Sums of squares for a spin-½ chain with XIZ, YIY and XX terms

Each site n ∈ ℤ has a spin ½, with Pauli matrices Xₙ, Yₙ, Zₙ, and

H = Σₙ [XₙZₙ₊₂ − 0.5 YₙYₙ₊₂ − 0.25 XₙXₙ₊₁].

Bound the ground-state energy per site, e, by writing H as a constant plus squares.

Bounds are rounded outwards (lower ones down, upper ones up). Gaps come from the printed numbers.

Term by term, e ≥ −1.75. Anticommuting terms do better: (X₁Z₃ − 0.25X₂X₃ − 0.5Y₃Y₅)² = 1.3125, so e ≥ −√1.3125 ≥ −1.146.

A square A†A has a nonnegative mean, and a Pauli string's lies in [−1, 1]. Write ≃ for equality once summed over translates.
A = 6 − X₂X₃ − X₃X₄ + 4X₁Z₃ − 4Y₃Y₅ has A†A = 70 − 12X₂X₃ − 12X₃X₄ + 48X₁Z₃ + 2X₂X₄ − 48Y₃Y₅ ≃ 70 − 24X₁X₂ + 2X₁X₃ + 48X₁Z₃ − 48Y₁Y₃.
B = 12 + iY₁ − iY₃ + 9X₁Z₃ + 9X₃Z₅ has B†B = 308 − 18X₁X₃ + 216X₁Z₃ − 2Y₁Y₃ − 18Z₁Z₃ + 216X₃Z₅ + 18Z₃Z₅ ≃ 308 − 18X₁X₃ + 432X₁Z₃ − 2Y₁Y₃.
The summand of H is then ≃ 0.0104 A†A + 0.00116 B†B − 1.08528 − 0.0004 X₁X₂ + 0.00008 X₁X₃ − 0.00032 X₁Z₃ + 0.00152 Y₁Y₃, so e ≥ −1.08528 − 0.0004 − 0.00008 − 0.00032 − 0.00152 = −1.0876.

Matrix-product states of bond dimension χ give e ≤ −0.772 (χ = 2), −0.915 (χ = 4), −0.924 (χ = 8) and −0.926 (χ = 16 to 32). From its unrounded means, the best has ⟨A†A⟩ = 10.3 and ⟨B†B⟩ = 44. With their weights these contribute 0.107 + 0.051 = 0.158 to its excess of about 0.162 over −1.0876, and the leftover strings the rest. The best product state found has −0.640, which puts the correlation energy at about 0.286. Gaps to −0.926 below are fractions of that.

A semidefinite program finds the best squares built from all strings, of limited length, in a window of sites, with leftover terms of H bounded by their size:

most factors | most sites spanned | window | strings | e ≥ | gap | time
1 | 1 | 4 | 13 | −1.681 | 264% | 0.01 s
1 | 1 | 12 | 37 | −1.681 | 264% | 0.02 s
2 | 2 | 4 | 40 | −1.508 | 203% | 0.02 s
2 | 2 | 10 | 112 | −1.50001 | 201% | 0.08 s
2 | 3 | 6 | 100 | −1.024 | 34% | 0.09 s
3 | 3 | 4 | 112 | −1.508 | 203% | 0.05 s
3 | 3 | 6 | 208 | −1.021 | 33% | 0.4 s
2 | 3 | 10 | 184 | −0.986 | 21% | 0.6 s
3 | 3 | 8 | 304 | −1.018 | 32% | 3 s
3 | 4 | 6 | 397 | −1.017 | 32% | 2 s

So −0.986 ≤ e ≤ −0.926. The lower bound comes from the row (2, 3, 10), by a separate certificate that is not printed.

uncertified mean | best row's optimum | trial state
XₙZₙ₊₂ | −0.637 | −0.603
YₙYₙ₊₂ | 0.580 | 0.513
XₙXₙ₊₁ | 0.236 | 0.267
XₙXₙ₊₂ | 0.100 | 0.147